A lower bound worked in full for H₂CCHNH with its H1–N–C1–C2 dihedral at 30°, (3e, 3o)

The model geometry is planar Cs, with these bond lengths in Å: C1–N 1.31; C1–C2 1.40; N–H1 1.02; C1–H2 1.10; C2–H3 1.09; C2–H4 1.09. Angles: N–C1–C2 127°, H2–C1–C2 117°, H3–C2–C1 121°, H4–C2–C1 121°, H1–N–C1 110°. Dihedrals: N–C1–C2–H3 180°, H1–N–C1–C2 0°. From there the two halves turn rigidly about C1–N, until the dihedral H1–N–C1–C2 is 30°. H is the Coulomb Hamiltonian of 3 electrons in the 3 natural orbitals of a doublet CASSCF/cc-pVDZ solution, with 10 inner orbitals kept full.

Orbitals (main atomic weights):
1: π(C1–N, C1–C2); C1 2p 47%, N 2p 31%
2: nonbonding; C2 2p 53%, N 2p 45%
3: π*(C1–N, C1–C2); C1 2p 51%, C2 2p 24%

With E_pq = Σ_σ a†_pσ a_qσ, and leaving out the constant energy of the nuclei and inner orbitals, H = Σ h_pq E_pq + ½ Σ (pq|rs)(E_pq E_rs − δ_qr E_ps). The integrals below, rounded to whole millihartrees (mEh), define this finite model, whose lower bounds say nothing about the continuum. Those not related to them by permutation symmetry are zero.
h₁₁ = −1179, h₂₂ = −974, h₃₃ = −803, h₁₂ = 47, h₁₃ = −36, h₂₃ = −54
(11|11) = 417, (22|22) = 408, (33|33) = 443, (11|22) = 372, (11|33) = 420, (22|33) = 380
(12|12) = 115, (13|13) = 96, (23|23) = 107
(11|12) = −28, (11|13) = 33, (11|23) = 34, (12|13) = 20, (12|22) = −10, (12|23) = −104, (12|33) = −19, (13|22) = −47, (13|23) = −10, (13|33) = 38, (22|23) = 9, (23|33) = 26

Enclose its lowest doublet energy E by a trial state and a certificate short enough to check.

Energy bounds are rounded outwards (lower ones down, upper ones up), and floors on eigenvalues and the certificate's constant are rounded down. Gaps come from the printed energies.

The determinant Φ with occupations |210⟩ has E₀ = 2h₁₁ + h₂₂ + (11|11) + 2(11|22) − (12|12) = −2286. These orthogonal functions have its spin:
E₂₁E₃₂Φ, with squared norm 2 and coupling to Φ −h₁₃ − (11|13) + 2(12|23) − (13|22) = −158
E₃₁²Φ/2, with coupling to Φ (13|13) = 96, lies −2h₁₁ + 2h₃₃ − (11|11) + (33|33) − 2(11|22) + 2(22|33) + (12|12) − (23|23) = 802 above it
On Φ and these, H − E₀ has the lower triangle [0; −158, 1031; 96, 149, 802]. The coefficients 1, 0.16, −0.14 give E ≤ −2286 − 42.0024/1.0708 ≤ −2325.22. Full CI, which is numerically exact, gives E ≤ −2334.066, so the correlation energy E₀ − E is 48.066 mEh.

On 3 electrons, H is a sum over pairs of K = (h + h′)/2 + v, where h and h′ act on the pair's two electrons and v is their repulsion. A doublet has on average 1.5 singlet and 1.5 triplet pairs. Each costs at least K's lowest eigenvalue for its spin (the D condition). The normalized pair 11 has 2×(−1179)/2 + 417 = −762.0, and 12 has (−1179 − 974)/2 + 372 ± 115. Here are K's blocks, as rounded lower triangles, each with a floor on its eigenvalues that was proved by exact elimination.
Singlet 11, 12, 13, 22, 23, 33: [−762.0; −6.4, −589.5; 21.2, 27.0, −475.0; 115.0, 19.1, −147.1, −566.0; 28.3, −169.0, −5.5, −25.5, −401.5; 96.0, −14.1, 28.3, 107.0, −1.4, −360.0] ≥ −840.5
Triplet 12, 13, 23: [−819.5; −13.0, −667.0; −39.0, 14.5, −615.5] ≥ −827.4
So E ≥ −1.5×840.5 − 1.5×827.4 ≥ −2501.9, a gap of 349% of the correlation energy.

Holes give the Q condition. The full shell has the Fock elements F₁₁ = −1179 + 417 + 2×372 − 115 + 2×420 − 96 = 611, F₂₂ = −974 + 408 + 2×372 − 115 + 2×380 − 107 = 716, F₃₃ = −803 + 443 + 2×420 − 96 + 2×380 − 107 = 1037, F₁₂ = −19, F₁₃ = 45 and F₂₃ = 29, and the energy tr(h + F) = −592. Its 3 holes have −F for h and the same repulsion, and form 1.5 singlet and 1.5 triplet pairs.
Singlet 11, 12, 13, 22, 23, 33: [−194.0; −26.2, −176.5; 14.8, 39.5, −308.0; 115.0, −0.7, −147.1, −308.0; 28.3, −173.5, −19.5, −7.8, −389.5; 96.0, −14.1, 21.9, 107.0, 16.3, −594.0] ≥ −650.6
Triplet 12, 13, 23: [−406.5; −0.5, −500.0; −34.5, 0.5, −603.5] ≥ −609.4
So E ≥ −592 − 1.5×650.6 − 1.5×609.4 = −2482.0, a gap of 308%.

Subtracting squares first does better. Let γ_pq = ⟨E_pq⟩ and Γ_pq,rs = Σ_στ ⟨a†_pσ a†_qτ a_sτ a_rσ⟩ = Γ_qp,sr = Γ_rs,pq in a real state, so that ⟨H⟩ = Σ h_pq γ_pq + ½ Σ (pr|qs) Γ_pq,rs. ‖B‖² is ⟨B†B⟩ summed over any spin components, and P†_pq = a†_p↑a†_q↓ + a†_q↑a†_p↓ (one term if p = q).
s₁ = ‖P†₁₂ + 0.28P†₁₁ − 0.28P†₂₃ + 0.04P†₃₃‖² = 2.2368 − 1.0784γ₁₁ − 1.0784γ₂₂ − 0.08γ₃₃ − 0.56γ₁₂ + 0.56γ₁₃ + 0.0224γ₂₃ + 0.0392Γ₁₁,₁₁ + Γ₁₂,₁₂ + Γ₁₂,₂₁ + 0.0784Γ₂₃,₂₃ + 0.0784Γ₂₃,₃₂ + 0.0008Γ₃₃,₃₃ + 0.56Γ₁₁,₁₂ − 0.1568Γ₁₁,₂₃ + 0.0112Γ₁₁,₃₃ − 0.56Γ₁₂,₂₃ − 0.56Γ₁₂,₃₂ + 0.08Γ₁₂,₃₃ − 0.0224Γ₂₃,₃₃
s₂ = ‖P†₂₂ + 0.86P†₁₁ + 0.16P†₃₃‖² = 1.7652 − 0.7396γ₁₁ − γ₂₂ − 0.0256γ₃₃ + 0.3698Γ₁₁,₁₁ + 0.5Γ₂₂,₂₂ + 0.0128Γ₃₃,₃₃ + 0.86Γ₁₁,₂₂ + 0.1376Γ₁₁,₃₃ + 0.16Γ₂₂,₃₃
s₃ = ‖P†₁₁ − 0.25P†₁₂ + 0.19P†₃₃ + 0.12P†₂₃‖² = 1.1899 − 1.0625γ₁₁ − 0.0769γ₂₂ − 0.0505γ₃₃ + 0.5γ₁₂ + 0.06γ₁₃ − 0.0456γ₂₃ + 0.5Γ₁₁,₁₁ + 0.0625Γ₁₂,₁₂ + 0.0625Γ₁₂,₂₁ + 0.0144Γ₂₃,₂₃ + 0.0144Γ₂₃,₃₂ + 0.01805Γ₃₃,₃₃ − 0.5Γ₁₁,₁₂ + 0.24Γ₁₁,₂₃ + 0.19Γ₁₁,₃₃ − 0.06Γ₁₂,₂₃ − 0.06Γ₁₂,₃₂ − 0.095Γ₁₂,₃₃ + 0.0456Γ₂₃,₃₃
s₄ = ‖E₂₃ − 0.3E₂₁ − 0.02E₂₂‖² = 0.09γ₁₁ + 0.0004γ₂₂ + γ₃₃ + 0.012γ₁₂ − 0.6γ₁₃ − 0.04γ₂₃ + 0.09Γ₁₂,₂₁ + 0.0004Γ₂₂,₂₂ + Γ₂₃,₃₂ + 0.012Γ₁₂,₂₂ − 0.6Γ₁₂,₂₃ − 0.04Γ₂₂,₂₃
s₅ = ‖P†₁₃ + 0.29P†₁₂ − 0.13P†₂₃‖² = 2.202 − 1.0841γ₁₁ − 0.101γ₂₂ − 1.0169γ₃₃ + 0.26γ₁₂ + 0.0754γ₁₃ − 0.58γ₂₃ + 0.0841Γ₁₂,₁₂ + 0.0841Γ₁₂,₂₁ + Γ₁₃,₁₃ + Γ₁₃,₃₁ + 0.0169Γ₂₃,₂₃ + 0.0169Γ₂₃,₃₂ + 0.58Γ₁₂,₁₃ − 0.0754Γ₁₂,₂₃ + 0.58Γ₁₂,₃₁ − 0.0754Γ₁₂,₃₂ − 0.26Γ₁₃,₂₃ − 0.26Γ₁₃,₃₂

In ⟨H⟩ − 155s₁ − 113.4s₂ − 230.3s₃ − 79.4s₄ − 70.3s₅, these coefficients change:
constant: −2.2368×155 − 1.7652×113.4 − 1.1899×230.3 − 2.202×70.3 ≥ −975.72
γ₁₁: −1179 + 1.0784×155 + 0.7396×113.4 + 1.0625×230.3 − 0.09×79.4 + 1.0841×70.3 ≈ −614.22
γ₂₂: −974 + 1.0784×155 + 113.4 + 0.0769×230.3 − 0.0004×79.4 + 0.101×70.3 ≈ −668.67
γ₃₃: −803 + 0.08×155 + 0.0256×113.4 + 0.0505×230.3 − 79.4 + 1.0169×70.3 ≈ −783.98
γ₁₂: 94 + 0.56×155 − 0.5×230.3 − 0.012×79.4 − 0.26×70.3 ≈ 46.42
γ₁₃: −72 − 0.56×155 − 0.06×230.3 + 0.6×79.4 − 0.0754×70.3 ≈ −130.28
γ₂₃: −108 − 0.0224×155 + 0.0456×230.3 + 0.04×79.4 + 0.58×70.3 ≈ −57.02
Γ₁₁,₁₁: 208.5 − 0.0392×155 − 0.3698×113.4 − 0.5×230.3 ≈ 45.34
Γ₁₂,₁₂: 372 − 155 − 0.0625×230.3 − 0.0841×70.3 ≈ 196.69
Γ₁₂,₂₁: 115 − 155 − 0.0625×230.3 − 0.09×79.4 − 0.0841×70.3 ≈ −67.45
Γ₁₃,₁₃: 420 − 70.3 = 349.7
Γ₁₃,₃₁: 96 − 70.3 = 25.7
Γ₂₂,₂₂: 204 − 0.5×113.4 − 0.0004×79.4 ≈ 147.27
Γ₂₃,₂₃: 380 − 0.0784×155 − 0.0144×230.3 − 0.0169×70.3 ≈ 363.34
Γ₂₃,₃₂: 107 − 0.0784×155 − 0.0144×230.3 − 79.4 − 0.0169×70.3 ≈ 10.94
Γ₃₃,₃₃: 221.5 − 0.0008×155 − 0.0128×113.4 − 0.01805×230.3 ≈ 215.77
Γ₁₁,₁₂: −56 − 0.56×155 + 0.5×230.3 = −27.65
Γ₁₁,₂₂: 115 − 0.86×113.4 ≈ 17.48
Γ₁₁,₂₃: 40 + 0.1568×155 − 0.24×230.3 ≈ 9.03
Γ₁₁,₃₃: 96 − 0.0112×155 − 0.1376×113.4 − 0.19×230.3 ≈ 34.9
Γ₁₂,₁₃: 68 − 0.58×70.3 ≈ 27.23
Γ₁₂,₂₂: −20 − 0.012×79.4 ≈ −20.95
Γ₁₂,₂₃: −208 + 0.56×155 + 0.06×230.3 + 0.6×79.4 + 0.0754×70.3 ≈ −54.44
Γ₁₂,₃₁: 40 − 0.58×70.3 ≈ −0.77
Γ₁₂,₃₂: −94 + 0.56×155 + 0.06×230.3 + 0.0754×70.3 ≈ 11.92
Γ₁₂,₃₃: −20 − 0.08×155 + 0.095×230.3 ≈ −10.52
Γ₁₃,₂₃: −38 + 0.26×70.3 ≈ −19.72
Γ₁₃,₃₂: −20 + 0.26×70.3 ≈ −1.72
Γ₂₂,₂₃: 18 + 0.04×79.4 ≈ 21.18
Γ₂₂,₃₃: 107 − 0.16×113.4 ≈ 88.86
Γ₂₃,₃₃: 52 + 0.0224×155 − 0.0456×230.3 ≈ 44.97
Sharing each, unrounded, among its equal moments gives new integrals, and a new K.
Singlet 11, 12, 13, 22, 23, 33: [−523.54; −3.14, −512.20; 0.61, −1.03, −323.70; 17.48, 1.60, −147.08, −374.13; 6.39, −53.83, 0.88, −5.19, −352.04; 34.90, −7.44, 7.68, 88.86, 11.64, −352.44] ≥ −530.59
Triplet 12, 13, 23: [−377.30; −0.26, −375.10; −0.61, 2.60, −373.92] ≥ −377.48
So E ≥ −975.72 − 1.5×530.59 − 1.5×377.48 ≥ −2337.83, a gap of 7.8%, and with the short trial state −2337.83 ≤ E ≤ −2325.22.

What each square buys, with the weights optimized afresh each time:
square | E ≥ with those up to it | E ≥ with all but it
s₁ | −2438.7 | −2446.2
s₂ | −2374.3 | −2391.6
s₃ | −2356.4 | −2371.8
s₄ | −2351.9 | −2356.4
s₅ | −2337.8 | −2351.9

A semidefinite program over all squares of aa, a†a† and a†a (DQG) certifies −2335.780 (a gap of 3.6%, in 0.01 s). Adding T1 and T2′, the sums of two squares of cubic operators whose three-electron terms cancel, gives −2334.067 (exact but for rounding).